The 5gπ level of NaH¹¹⁺ at R = 1.5 bohr

An electron in ℝ³ has H = −½Δ − 11/r_A − 1/r_B in atomic units, with A and B fixed 1.5 apart. In ξ = (r_A+r_B)/1.5 and η = (r_B−r_A)/1.5, 5gπ has axial angular momentum m = 1, no node in ξ and 3 nodes in η. We enclose the 5gπ eigenvalue E.

Bounds are rounded outwards (lower ones down, upper ones up). Gaps and percentages come from the printed numbers, unless stated otherwise.

At R = 0 the level is the 5g state of charge 12, at −72/25. 2pπ, 3dπ, 4fπ and 5gπ never cross, so at large R they end at −121/8 (n = 2 on A), −121/18 (n = 3 on A), −121/32 (n = 4 on A) and −121/50 (n = 5 on A), 5gπ with parabolic numbers n₁ = 0, n₂ = 3. The united-atom series −72/25 − (136/4375)R² estimates −2.9499, without proof.

With E = −(8/9)p², 2r_Ar_B(H−E) splits into
X = −∂(ξ²−1)∂ + 1/(ξ²−1) + p²(ξ²−1) − 18ξ on ξ > 1 and Y = −∂(1−η²)∂ + 1/(1−η²) + p²(1−η²) − 15η on |η| < 1.
Let α be X's lowest eigenvalue, and β Y's fourth. Both grow with p, and they cancel at the p of 5gπ. So any p and λ with α ≥ λ ≥ −β prove E ≥ −(8/9)p², and the reverse inequalities prove the reverse.

For a lower bound take p = 1.835 and λ = −22.8, and put ν = 18/2p = 1800/367 and x = 3.67(ξ−1). Expand in Laguerre functions, f = √x e^(−x/2) Σ cₖLₖ⁽¹⁾(x), whose squared norms go as the binomials C(k+1,1). X is the diagonal 7.34(k+1) − ν(ν−1) − 18, plus D†D with D = x d/dx + x/2 − 1433/367, minus 1.835/(x+7.34). D†D is a sum of squares that link neighbouring k. The last term is −1/4 plus more squares, since f²x/(x+7.34) is the minimum of (f−d)² + xd²/7.34 over a second series d with coefficients dₖ. Dropping the squares that reach k ≥ 3 can only lower X + 22.8. It leaves a diagonal tail ≥ 14.7 and this form, exact in the proof and rounded here:
−7.261c₀² + 0.1584c₁² + 22.26c₂² + (3.405c₀ + 2c₁)² + 2(2.405c₁ + 3c₂)² + 0.25(c₀ − d₀)² + 0.5(c₁ − d₁)² + 0.75(c₂ − d₂)² + 0.06812(d₀ − d₁)² + 0.2044(d₁ − d₂)².
Gaussian elimination, here and below on the exact form, gives the pivots 0.318 (d₀), 4.38 (c₀), 0.757 (d₁), 5.42 (c₁), 0.897 (d₂), 2.36 (c₂). Each negative one counts an eigenvalue under λ, and with no negative pivot, α ≥ −22.8.

On series Σ (2l+1)uₗPₗ⁽¹⁾(η) of associated Legendre functions, Y − 22.8 has the form Σ C(l+1,2)[(2l+1)(l²+l−37.8)uₗ² + 15(l+2)(uₗ−uₗ₊₁)² + 3.367225(l+2)(l+3)(uₗ−uₗ₊₂)²/(2l+3)]. Dropping the squares that reach l ≥ 8 leaves a tail ≥ 34.2 and this symmetric 7×7 band matrix:
l | diagonal | to l+1 | to l+2 | pivot
1 | −54.32 | −45 | −8.081 | −54.3
2 | −223.1 | −180 | −28.86 | −186
3 | −378.2 | −450 | −67.34 | −215
4 | −94.57 | −900 | −128.6 | 741
5 | 1473 | −1575 | −217.6 | 699
6 | 5370 | −2520 | – | 1171
7 | 10382 | – | – | 2362
With 3 negative pivots, β ≥ 22.8 and E ≥ −(8/9)(1.835)² ≥ −2.994.

For an upper bound keep every square, but set the coefficients with k ≥ 3 or l ≥ 8 to zero, which can only raise α and β. At p = 1.81, λ = −23 and ν = 900/181, X + 23 gives
−7.762c₀² − 1.044c₁² + 20.15c₂² + (3.472c₀ + 2c₁)² + 2(2.472c₁ + 3c₂)² + 3(1.472c₂)² + 0.25(c₀ − d₀)² + 0.5(c₁ − d₁)² + 0.75(c₂ − d₂)² + 0.06906(d₀ − d₁)² + 0.2072(d₁ − d₂)² + 0.4144d₂²,
which is about −1.1 at (d₀, c₀, d₁, c₁, d₂, c₂) = (2, 4, −1, −3, 0, 1), so α < −23. Y − 23 gives Σ C(l+1,2)[(2l+1)(l²+l−38)uₗ² + 15(l+2)(uₗ−uₗ₊₁)² + 3.2761(l+2)(l+3)(uₗ−uₗ₊₂)²/(2l+3)]:
l | diagonal | to l+1 | to l+2 | pivot
1 | −55.14 | −45 | −7.863 | −55.1
2 | −226.9 | −180 | −28.08 | −190
3 | −388.6 | −450 | −65.52 | −229
4 | −116.8 | −900 | −125.1 | 673
5 | 1432 | −1575 | −211.7 | 551
6 | 5642 | −2520 | – | 251
7 | 14557 | – | – | −25913
With 4 negative pivots, β < 23 and E < −2.912.

Keeping N Laguerre and L Legendre terms, and tuning p, gives these bounds on E. The spreads are the distances between the two bounds on α, and on β, at the true p.
N | L | α spread | β spread | lower | upper | gap/(−E) | time
0 | 0 | – | – | −14.3 | none | – | 5 ms
2 | 5 | 3 | 3 | −3.54 | −2.64 | 31% | 9 ms
3 | 7 | 0.2 | 0.1 | −2.976 | −2.937 | 1.3% | 8 ms
4 | 9 | 0.0005 | 0.0002 | −2.94750 | −2.94738 | 0.0041% | 10 ms
5 | 11 | 2×10⁻⁶ | 1×10⁻⁷ | −2.94742069 | −2.94742041 | 9.5×10⁻⁶% | 8 ms
The first row, with no squares, solves 4p + 9/p − 81/p² = 13.25. With long cuts but one whole group of squares omitted, the bound is −8.30 without 15(1−η) (182% too low), −3.99 without D†D (35% too low), −3.26 without p²(1−η²) (11% too low) and −2.962 without the differences of the dₖ (0.49% too low). The estimate −2.9499 was 0.084% too low.

Uncertified, the eigenfunctions of X and Y for 5gπ have ⟨ξ⟩ = 2.479, ⟨ξ²⟩ = 6.730, ⟨η⟩ = −0.155 and ⟨η²⟩ = 0.470. So ⟨1/r_A⟩ = (4/3)(2.479 − 0.155)/(6.730 − 0.470) = 0.495, ⟨1/r_B⟩ = (4/3)(2.479 + 0.155)/(6.730 − 0.470) = 0.561. Their unrounded values give ⟨−½Δ⟩ = 3.06 and, by the virial theorem, dE/dR = −0.075.

Changing the number of ξ nodes from 0, cuts that reach a gap of 0.01% before rounding give:
level | ξ, η nodes | p | N | L | E
5gπ | 0, 3 | 1.8 | 4 | 9 | [−2.9475, −2.9473]
6gπ | 1, 3 | 1.5 | 5 | 9 | [−2.0374, −2.0371]
7gπ | 2, 3 | 1.3 | 7 | 8 | [−1.4924, −1.4921]
8gπ | 3, 3 | 1.1 | 11 | 8 | [−1.1401, −1.1399]
9gπ | 4, 3 | 1.0 | 16 | 8 | [−0.89931, −0.89926]
Written as −144/(2(n−δ)²), their midpoints have the quantum defects δ ≈ 0.057, 0.055, 0.054, 0.053 and 0.052.